Stark shift of HBaCl at 20 kV/cm

Treat HBaCl as a rigid rotor with principal axes a, b and c, ignoring nuclear spin. Its calculated dipole (B3LYP/def2-TZVPPD) is 4.99 D along the a axis and 5.84 D along the b axis. With no angular momentum about the field, a state is a function of the field's direction n = (x, y, z) in the frame (a, b, c). In GHz, with its rounded rotational constants, a coupling of 0.5034 per D·kV/cm and L = −i n×∇ on the unit sphere,

H = 126.4 L_x² + 2.383 L_y² + 2.339 L_z² − 50.2x − 58.8y.

Bound its lowest eigenvalue E, and how well 20 kV/cm orients the dipole. All claims are about this model, not about experiment.

Bounds, including derived ones and any figure marked "at least", are rounded outwards (lower ones down, upper ones up), and the field term's minimum is rounded down. Gaps and percentages come from the printed bounds.

The field term alone gives E ≥ −77.3142. To use the kinetic energy, take Barta's bound E ≥ min Hψ/ψ with ψ = exp(k·n). The linear part of this local energy is (4.722k_x − 50.2)x + (128.739k_y − 58.8)y, when k_z = 0, and the rest is −126.4(n×k)_x² − 2.383(n×k)_y² − 2.339(n×k)_z². Cancelling the linear part, with k ≈ (10.6, 0.457, 0), proves E ≥ −296, worse than before. The better choice k = (2, 0.37, 0) has

Hψ/ψ ≈ −40.756x − 11.167y − 0.32x² + 3.462xy − 9.356y² − 26.836z².

Add 26.84(x² + y² + z² − 1), which is zero, and complete the squares:

26.52(x + 0.06527y − 0.7684)² + 17.37(y − 0.2448)² + 0.00384z² − 43.54.

Done in exact fractions, this gives E ≥ −43.55.

From above, k = (2.8, 0.41, 0) has |⟨n⟩| = coth 2|k| − 1/(2|k|) = 0.8233370, with |k| = 2.829859, and energy (0.8233370/2.829859)(2.361·2.8² + 64.3695·0.41² − 50.2·2.8 − 58.8·0.41). Hence E ≤ −39.375.

For a convergent ladder, keep the spherical harmonics up to J, and within the rest replace the field term by its minimum, about −77.3142. That lowers H and leaves only shell J + 1 coupled; higher shells lie above 2.339(J + 2)(J + 3) − 77.3142. At J = 0 the coupled levels solve E = −50.2²/[3(−72.59 − E)] − 58.8²/[3(51.42 − E)], the rest of shell 1 lies at 51.47, and the bound is the least of all these.

J | lower | Ritz (upper) | gap/|E| | time
0 | −84 | 0 | 213% | 4 ms
1 | −75 | −30 | 114% | 6 ms
2 | −61 | −37 | 61% | 5 ms
3 | −43.5 | −39.3 | 11% | 6 ms
4 | −39.467 | −39.452 | 0.038% | 7 ms
5 | −39.46046 | −39.46022 | 0.00061% | 8 ms
6 | −39.460391 | −39.460384 | 1.8×10⁻⁵% | 10 ms
7 | −39.460389 | −39.460387 | 5.1×10⁻⁶% | 10 ms

So the exponentials miss E by 10% from below and 0.22% from above, and the ladder passes them at J = 3 and J = 4. Second-order perturbation theory, −(50.2²/4.722 + 58.8²/128.739)/3 = −187, is too low by at least 140. Harmonic libration about the field, with quanta 19.02 and 107.1, gives half their sum less 77.3142, or −14.25, too high by at least 25. Taken alone, the dipole along a gives [−36.011, −36.010] and the dipole along b gives [−9.2370, −9.2369]; their sum is too low by at least 5.7.

E is concave in the field, and its slope against the relative field is −√(50.2² + 58.8²)⟨cos⟩, for the angle between dipole and field. At 19.8 and 20.2 kV/cm it is at least −38.98063 and −39.94088, against at most −39.46038 midway. So (−38.98063 + 39.46038)/0.01 ≤ √(50.2² + 58.8²)⟨cos⟩ ≤ (−39.46038 + 39.94088)/0.01, and for HBaCl ⟨cos⟩ lies in [0.62052, 0.62150]. The last Ritz state has ⟨n⟩ = (0.81, 0.125, 0), uncertified, for a dipole along (0.649, 0.761, 0). The next eigenvalue of this H, 4.722 above E without a field, lies in [−15.64668, −15.64666] by the last row's matrices, which is 23.8137 to 23.8138 above it.

Gaps and ratios use the printed bounds unless stated. Intermediate decimals and uncertified values are each rounded from full precision, but the libration estimate uses the printed ones. The comparisons with E use the table's best bounds, which are tighter than the worked exponentials'.